Moment hierarchy for a compass–Heisenberg-type model on the ruby lattice, K = (1, 1), J = −0.3

Spins 1/2 with Pauli matrices σ = (X, Y, Z) sit on the infinite ruby lattice (3.4.6.4). Its 2D cell has six sites (A1 to A6), and A4(0,1) is A4 shifted by (0,1) cells. Each cell's twelve bonds form two symmetry classes:
class 1, K₁ = 1: x-bonds A1–A2, A1–A6, A2–A6, A3–A4, A3–A5, A4–A5 (making triangles)
class 2, K₂ = 1: y-bonds A1–A3, A1–A4(0,1), A2–A4(1,0), A2–A5, A3–A6(−1,0), A5–A6(0,−1) (making hexagons)
H = Σ K σᵞᵢσᵞⱼ + J Σ σᵢ·σⱼ counts each bond once, with J = −0.3. Here γ is the bond's own axis. Bound the ground-state energy per site, e.

Bounds and proved ranges are rounded outwards (lower ends down, upper ends up). Gaps and percentages come from the printed numbers.

Let k₁, k₂ be the means of ⟨σᵞσᵞ⟩ over each class and c₁, c₂ those of ⟨σ·σ⟩ over each class. Then e = k₁ + k₂ − 0.3 c₁ − 0.3 c₂. One bond is diagonal in Bell states, with levels −0.1, −1.3, 0.7, 0.7. Term by term, e ≥ −2 × 1.3 = −2.6000.

Any state bounds e from above. These repeat a unit along the given cell vectors, perhaps with commuting or disjoint gates on top, so that interval arithmetic can evaluate them on the infinite lattice.
optimized unit | repeated by | e ≤
six unentangled spins | (1,0) (0,1) | −1 + 10⁻⁶
six spins with 12 commuting gates exp(−iθSᶻSᶻ), one a bond, in local axes | (1,0) (0,1) | −1.1823
two 12-site clusters | (2,−4) (1,0) | −1.1613
two 12-site clusters joined by three 4-site and four 3-site gates | (2,−4) (1,0) | −1.1931

The matrix ⟨P†Q⟩ over any list of operators is positive semidefinite in every state. A ground state averaged over symmetries keeps its energy, so entries can be equated under translations and 12 point operations, and many vanish or coincide by spin symmetries and time reversal. Optimizing over the remaining entries, or moments, is a semidefinite program, whose dual certificate is verified in interval arithmetic. The list is centred on A1, with 1 included, and reach is the sum of an operator's sites' distances from the centre, in bonds. For example, with A1, A2, A3, A6 as sites 0 to 3, the matrix's real part includes
P \ Q | X₀ | X₁ | X₂ | iZ₀Y₂ | iZ₀Y₃
X₀ | 1 | k₁ | ⟨X₀X₂⟩ | k₂ | ⟨Y₀Y₃⟩
X₁ | k₁ | 1 | ⟨X₁X₂⟩ | 0 | 0
X₂ | ⟨X₀X₂⟩ | ⟨X₁X₂⟩ | 1 | −⟨Z₀Z₂⟩ | 0
iZ₀Y₂ | k₂ | 0 | −⟨Z₀Z₂⟩ | 1 | ⟨Y₂Y₃⟩
iZ₀Y₃ | ⟨Y₀Y₃⟩ | 0 | 0 | ⟨Y₂Y₃⟩ | 1

rung | operators added (how many) | moments | e ≥ | relative gap to −1.1931 | uncertified k₁, k₂, c₁, c₂ | seconds
1 | X, Y, Z to reach 1 (15); H's own bond strings to reach 1 (12) | 15 | −1.3229 | 11% | −0.32, −0.76, 0.84, −0.02 | <0.1
2 | X, Y, Z to reach 3 (75); H's own bond strings to reach 3 (45) | 273 | −1.3218 | 11% | −0.30, −0.76, 0.85, 0.001 | <0.1
3 | other Pauli strings on bonds to reach 2 (30) | 285 | −1.2480 | 4.6% | −0.27, −0.77, 0.85, −0.17 | <0.1
4 | products of spins two steps apart to reach 2 (117) | 843 | −1.2336 | 3.4% | −0.25, −0.79, 0.85, −0.20 | 0.3
5 | three-spin products to reach 2 (162) | 1353 | −1.2231 | 2.5% | −0.24, −0.79, 0.85, −0.22 | 1
6 | H's own bond strings to reach 4 (54); other Pauli strings on bonds to reach 6 (228); products of spins two steps apart to reach 3 (171); three-spin products to reach 4 (594) | 6687 | −1.2050 | 1.0% | −0.23, −0.81, 0.88, −0.31 | 51
Three-spin products live on connected triples.

Starting from rung 5's −1.2231, each group of operators is either dropped or extended by one shell, and the extensions' gains were used to choose rung 6:
operators | e ≥ if dropped | next reach (how many) | moments | e ≥ if extended
X, Y, Z | −1.2284 | 4 (123) | 2313 | −1.2206
H's own bond strings | −1.2268 | 4 (54) | 1467 | −1.2225
other Pauli strings on bonds | −1.2266 | 3 (90) | 1575 | −1.2173
products of spins two steps apart | −1.2345 | 3 (171) | 1650 | −1.2212
three-spin products | −1.2336 | 3 (432) | 2163 | −1.2117
Dropping products of spins two steps apart costs most, 0.0114 or 38% of that rung's gap. Of the extensions that were run, that of three-spin products gains most, 0.0114 or 38% of that rung's gap. Adding other Pauli strings on bonds gained 0.0738 at first, but only 0.0035 of that is lost by dropping them now.

Rung 6 raises the −2.6000 found by hand to −1.2050, with a separate certificate that isn't printed. So −1.2050 ≤ e ≤ −1.1931, which is 0.1931 to 0.2050 below the unentangled state's −1. Diagonalizing 12 sites with periods (1,0) (1,−2) gives an uncertified −1.2042. Minimizing and maximizing a mean under rung 5 and e ≤ −1.1931 bounds it too.
symmetry-averaged mean | rung 6, uncertified | best trial state | proved range
k₁ | −0.228 | −0.213 | −0.309 to −0.146
k₂ | −0.806 | −0.832 | −0.912 to −0.614
c₁ | 0.880 | 0.906 | not run
c₂ | −0.308 | −0.411 | −0.624 to 0.239

At other values of J, rung 5 and a state with commuting gates, its repeating unit and angles chosen afresh for each row, give these bounds, beside the rung's uncertified means:
J | e ≥ | e ≤ | relative gap | k₁ | k₂ | c₁ | c₂
−0.9 | −2.0257 | −1.9869 | 2.0% | −0.21 | −0.22 | 0.91 | 0.86
−0.7 | −1.6835 | −1.6248 | 3.6% | −0.24 | −0.30 | 0.87 | 0.76
−0.5 | −1.3938 | −1.2799 | 8.9% | −0.27 | −0.54 | 0.80 | 0.36
−0.1 | −1.1260 | −1.1144 | 1.0% | −0.21 | −0.89 | 0.93 | −0.60
0.1 | −1.2856 | −1.2525 | 2.6% | −0.22 | −0.88 | −0.65 | −1.22
0.5 | −2.1603 | −1.9738 | 9.4% | −0.25 | −0.74 | −0.75 | −1.59